Anticommuting sets for the Ising model in a tilted field on an infinite stub chain

Each site has a spin ½ with Pauli matrices X, Y, Z, and a string is a product of these. H is the sum of h over all shifts of the site numbers by multiples of 3. Enclose the ground-state energy per cell, e₀, for
  (a) h = −3Z₁Z₂ − 3Z₁Z₃ − 3Z₃Z₄ − X₁ − X₂ − X₃ − Z₁ − Z₂ − Z₃
  (b) h = 2Z₁Z₂ + 4Z₁Z₃ + Z₃Z₄ − X₁ − X₂ − 4X₃ − Z₁ − Z₂ − Z₃
  (c) h = 3Z₁Z₂ + 3Z₁Z₃ + 3Z₃Z₄ − 4X₁ − 4X₂ − 4X₃ − Z₁ − Z₂ − Z₃

Bounds are rounded outwards (lower ones down, upper ones up). Percentages come from the rounded numbers as printed.

(a) Giving each term its own lowest eigenvalue, e₀ ≥ −15. After averaging the state over shifts, a string and its shifts have the same mean. These terms anticommute:
  Z₁Z₂ with X₁, X₂
  Z₁Z₃ with X₁, X₃
  Z₃Z₄ with X₃, X₄
  X₁ with Z₁
  X₂ with Z₂
  X₃ with Z₃
A sum Σ aP of mutually anticommuting strings squares to Σ a², so it is at least −√(Σ a²). Splitting the terms into such groups,
  −X₁ − 3Z₁Z₃ ≥ −√(1 + 9) = −√10
  −X₂ − 3Z₁Z₂ ≥ −√(1 + 9) = −√10
  −X₃ − 3Z₃Z₄ ≥ −√(1 + 9) = −√10
  −Z₁ − Z₂ − Z₃ ≥ −3 (term by term)
and e₀ ≥ −3 − 3√10 ≥ −12.4869.

Putting a = ⟨P⟩ gives Σ⟨P⟩² ≤ 1 on any such set. These inequalities can be added with weights, even where the sets overlap. The weighted sets
  1 × {X₁, Z₁}
  1 × {X₂, Z₂}
  3 × {Z₁Z₂, X₂}
  1 × {X₃, Z₃}
  3 × {Z₁Z₃, X₁}
  3 × {Z₃Z₄, X₃}
add up to 3⟨Z₁Z₂⟩² + 3⟨Z₁Z₃⟩² + 3⟨Z₃Z₄⟩² + 4⟨X₁⟩² + 4⟨X₂⟩² + 4⟨X₃⟩² + ⟨Z₁⟩² + ⟨Z₂⟩² + ⟨Z₃⟩² ≤ 12. By Cauchy–Schwarz, with each squared coupling divided by its coefficient in that sum,
  ⟨h⟩² ≤ 12·(9/3 + 9/3 + 9/3 + 1/4 + 1/4 + 1/4 + 1 + 1 + 1) = 153,
so e₀ ≥ −3√17 ≥ −12.3694.

For an upper bound, take the state (unnormalized, with Z = 1 on ↑), repeated every three sites:
  7|↑↑↑⟩ + |↑↑↓⟩ on sites 3, 4 and 5, with ⟨X₃⟩ = ⟨X₄⟩ = 0, ⟨Z₃⟩ = ⟨Z₄⟩ = ⟨Z₃Z₄⟩ = 1, ⟨X₅⟩ = 7/25, ⟨Z₅⟩ = ⟨Z₄Z₅⟩ = 24/25
A term's mean is the product of its parts' means in the blocks. This gives ⟨h⟩ = −3·(24/25) − 3 − 3 − 7/25 − 1 − 24/25 − 1 = −12.12.

Hence −12.3694 ≤ e₀ ≤ −12.12, a gap of 2.1% of the trial energy's depth below the spectrum's mean (at 0). A ring of 12 sites gives −12.245 (uncertified).

(b) Term by term, e₀ ≥ −16. Grouping the terms,
  −X₁ − Z₁ ≥ −√(1 + 1) = −√2
  −X₂ + 2Z₁Z₂ ≥ −√(1 + 4) = −√5
  −4X₃ + 4Z₁Z₃ ≥ −√(16 + 16) = −4√2
  −Z₂ − Z₃ + Z₃Z₄ ≥ −3 (term by term)
and e₀ ≥ −3 − 5√2 − √5 ≥ −12.3072.

The weighted sets
  1 × {X₁, Z₁}
  1 × {X₂, Z₂}
  1 × {Z₁Z₂, X₁}
  1 × {Z₁Z₂, X₂}
  1 × {X₃, Z₃}
  4 × {Z₁Z₃, X₃}
  1 × {Z₃Z₄, X₃}
add up to 2⟨Z₁Z₂⟩² + 4⟨Z₁Z₃⟩² + ⟨Z₃Z₄⟩² + 2⟨X₁⟩² + 2⟨X₂⟩² + 6⟨X₃⟩² + ⟨Z₁⟩² + ⟨Z₂⟩² + ⟨Z₃⟩² ≤ 10. By Cauchy–Schwarz,
  ⟨h⟩² ≤ 10·(4/2 + 16/4 + 1 + 1/2 + 1/2 + 16/6 + 1 + 1 + 1) = 410/3,
so e₀ ≥ −11.6905.

For an upper bound, take these blocks side by side, repeated every three sites:
  |↑↑⟩ + |↑↓⟩ + 7|↓↑⟩ + 2|↓↓⟩ on sites 1 and 3, with ⟨X₁⟩ = 18/55, ⟨Z₁⟩ = −51/55, ⟨X₃⟩ = 6/11, ⟨Z₃⟩ = 9/11, ⟨Z₁Z₃⟩ = −9/11
  5|↑⟩ + |↓⟩ on site 2, with ⟨X₂⟩ = 5/13, ⟨Z₂⟩ = 12/13
This gives ⟨h⟩ = 2·(−51/55)·(12/13) + 4·(−9/11) + (9/11)·(−51/55) − 18/55 − 5/13 − 4·(6/11) + 51/55 − 12/13 − 9/11 ≤ −9.4509.

Hence −11.6905 ≤ e₀ ≤ −9.4509, a gap of 24% of the trial energy's depth below the spectrum's mean (at 0). A ring of 12 sites gives −9.498.

(c) Term by term, e₀ ≥ −24. Grouping the terms,
  −4X₁ + 3Z₁Z₃ ≥ −√(16 + 9) = −5
  −4X₂ + 3Z₁Z₂ ≥ −√(16 + 9) = −5
  −4X₃ + 3Z₃Z₄ ≥ −√(16 + 9) = −5
  −Z₁ − Z₂ − Z₃ ≥ −3 (term by term)
and e₀ ≥ −18.

The weighted sets
  1 × {X₁, Z₁}
  1 × {X₂, Z₂}
  3 × {Z₁Z₂, X₂}
  1 × {X₃, Z₃}
  3 × {Z₁Z₃, X₁}
  3 × {Z₃Z₄, X₃}
add up to 3⟨Z₁Z₂⟩² + 3⟨Z₁Z₃⟩² + 3⟨Z₃Z₄⟩² + 4⟨X₁⟩² + 4⟨X₂⟩² + 4⟨X₃⟩² + ⟨Z₁⟩² + ⟨Z₂⟩² + ⟨Z₃⟩² ≤ 12. By Cauchy–Schwarz,
  ⟨h⟩² ≤ 12·(9/3 + 9/3 + 9/3 + 16/4 + 16/4 + 16/4 + 1 + 1 + 1) = 288,
so e₀ ≥ −12√2 ≥ −16.9706.

For an upper bound, take the state, repeated every three sites:
  2|↑↑↑⟩ + 2|↑↑↓⟩ + 7|↑↓↑⟩ + 3|↑↓↓⟩ + |↓↑↑⟩ + |↓↑↓⟩ + 2|↓↓↑⟩ + |↓↓↓⟩ on sites 3, 4 and 5, with ⟨X₃⟩ = 42/73, ⟨Z₃⟩ = 59/73, ⟨X₄⟩ = 46/73, ⟨Z₄⟩ = −53/73, ⟨X₅⟩ = 56/73, ⟨Z₅⟩ = 43/73, ⟨Z₃Z₄⟩ = −47/73, ⟨Z₄Z₅⟩ = −43/73
This gives ⟨h⟩ = 3·(−43/73) + 3·(−53/73)·(59/73) + 3·(−47/73) − 4·(46/73) − 4·(56/73) − 4·(42/73) + 53/73 − 43/73 − 59/73 ≤ −14.0206.

Hence −16.9706 ≤ e₀ ≤ −14.0206, a gap of 21% of the trial energy's depth below the spectrum's mean (at 0). A ring of 12 sites gives −14.193.